An organic radical with 17 nuclei, in a field

An electron spin 1/2 has H = 300 Sᶻ + Σ A S·I (model values, MHz) with 1 × ¹⁴N (I = 1, A = 24), 3 × ¹H (I = 1/2, A = 10), 4 × ¹⁹F (I = 1/2, A = 2) and 9 × ²H (I = 1, A = −3). Bound the lowest energy E at M = Sᶻ + Σ Iᶻ = −8, 0 and 4.

Bounds are rounded outwards (lower ones down, upper ones up), and the pieces' minima and the coefficients in Hψ/ψ are rounded down. Gains and percentages come from the printed bounds.

A star of bonds has no sign problem, so by Perron–Frobenius each group's total spin K is maximal in the lowest state, K = (1, 3/2, 2, 9). Give each a piece A S·K + βSᶻ − μm, with m = Sᶻ + Kᶻ. These sum to H − μM if Σβ = 300 + 3μ, and then E ≥ μM + the sum of their minima. Their lower Breit–Rabi levels are −A/4 − μm − ½√(A²(K+½)² + 2Aβm + β²), or AK/2 ± β/2 − μm in the stretched states m = ±(K+½). With μ = 0, β = (187, 92, 21, 0) gives E ≥ −106.937 − 54.231 − 12.666 − 13.500 = −187.334 at every M.

Barta's bound is E ≥ min Hψ/ψ for any ψ > 0, with the off-diagonal elements made negative. View a group as 2K qubits with n up, and take ψ = Π zⁿ. To the diagonal energy, flip-flops add −Σ|A|z(2K − n)/2 with the electron up, and −Σ|A|n/(2z) with it down.

M = −8. The basis state Sᶻ = −1/2, Kᶻ = (1, 3/2, −1, −9) gives E ≤ −(300 + 24×1 + 10×3/2 − 2×1 + 3×9)/2 = −182. With μ = −1.17 the minima are:
  A = 24, β = 190, at m = 1/2: −6 + 0.585 − ½√(36² + 4560 + 190²) ≥ −107.831
  A = 10, β = 93.49, at m = 1: −2.5 + 1.17 − ½√(20² + 1869.8 + 93.49²) ≥ −53.795
  A = 2, β = 26, at m = −3/2: −0.5 − 1.755 − ½√(5² − 156 + 26²) ≥ −13.928
  A = −3, β = −13, at m = −19/2 (stretched): −13.5 + 6.5 − 11.115 ≥ −18.115
So E ≥ −107.831 − 53.795 − 13.928 − 18.115 + 9.36 = −184.309. With z = (7.6, 7.6, 3.7, 0.54), Hψ/ψ is at least:
  electron up, Σn = 5: −183.78 + 103.2n₁ + 43n₂ + 4.7n₃ − 0.69n₄, least at (0, 0, 0, 5): −187.23
  electron down, Σn = 6: −142 − 13.579n₁ − 5.658n₂ − 1.271n₃ − 1.278n₄, least at (2, 3, 0, 1): −187.41
So E ≥ −187.41 by Barta. Diagonalizing 91 states certifies [−183.04927, −183.04926], with ⟨Kᶻ⟩ ≈ (1.00, 1.50, −1.00, −9.00).

M = 0. The basis state Sᶻ = −1/2, Kᶻ = (1, 3/2, 2, −4) gives E ≤ −(300 + 24×1 + 10×3/2 + 2×2 + 3×4)/2 = −177.5. With μ = 1.3 the minima are:
  A = 24, β = 130, at m = 1/2: −6 − 0.65 − ½√(36² + 3120 + 130²) ≥ −79.650
  A = 10, β = 62, at m = 1: −2.5 − 1.3 − ½√(20² + 1240 + 62²) ≥ −40.828
  A = 2, β = 14, at m = 3/2: −0.5 − 1.95 − ½√(5² + 84 + 14²) ≥ −11.183
  A = −3, β = 97.9, at m = −9/2: 0.75 + 5.85 − ½√(28.5² + 2643.3 + 97.9²) ≥ −50.497
So E ≥ −79.650 − 40.828 − 11.183 − 50.497 = −182.158. With z = (6.1, 6.1, 6.4, 5.9), Hψ/ψ is at least:
  electron up, Σn = 13: −280.8 + 85.2n₁ + 35.5n₂ + 7.4n₃ + 7.35n₄, least at (0, 0, 0, 13): −185.25
  electron down, Σn = 14: −142 − 13.968n₁ − 5.82n₂ − 1.157n₃ + 1.245n₄, least at (2, 3, 4, 5): −185.799
So E ≥ −185.799 by Barta. Diagonalizing 120 states certifies [−179.05396, −179.05395], with ⟨Kᶻ⟩ ≈ (0.99, 1.50, 2.00, −3.99).

M = 4. The basis state Sᶻ = −1/2, Kᶻ = (1, 3/2, 2, 0) gives E ≤ −(300 + 24×1 + 10×3/2 + 2×2)/2 = −171.5. With μ = 1.45 the minima are:
  A = 24, β = 122, at m = 1/2: −6 − 0.725 − ½√(36² + 2928 + 122²) ≥ −75.841
  A = 10, β = 58, at m = 1: −2.5 − 1.45 − ½√(20² + 1160 + 58²) ≥ −39.036
  A = 2, β = 13, at m = 3/2: −0.5 − 2.175 − ½√(5² + 78 + 13²) ≥ −10.922
  A = −3, β = 111.35, at m = −1/2: 0.75 + 0.725 − ½√(28.5² + 334.05 + 111.35²) ≥ −56.717
So E ≥ −75.841 − 39.036 − 10.922 − 56.717 + 5.8 = −176.716. With z = (6.07, 6.07, 11.4, 9.26), Hψ/ψ is at least:
  electron up, Σn = 17: −390.35 + 84.84n₁ + 35.35n₂ + 12.4n₃ + 12.39n₄, least at (0, 0, 0, 17): −179.72
  electron down, Σn = 18: −142 − 13.977n₁ − 5.824n₂ − 1.088n₃ + 1.338n₄, least at (2, 3, 4, 9): −179.736
So E ≥ −179.736 by Barta. Diagonalizing 120 states certifies [−173.24876, −173.24875], with ⟨Kᶻ⟩ ≈ (0.99, 1.50, 2.00, 0.01).

Each bound's distance from the upper end of E's enclosure, relative to that end's gain below the basis state. The last two bounds optimize a log ψ that is quadratic in the n's:
M | gain | pieces | Barta | quadratic, lower | quadratic, upper
−8 | 1.04926 | 120% | 416% | −183.142 (8.8%) | −183.04923 (<0.01%)
0 | 1.55395 | 200% | 434% | −179.61 (36%) | −179.05369 (0.017%)
4 | 1.74875 | 198% | 371% | −173.82 (33%) | −173.24843 (0.018%)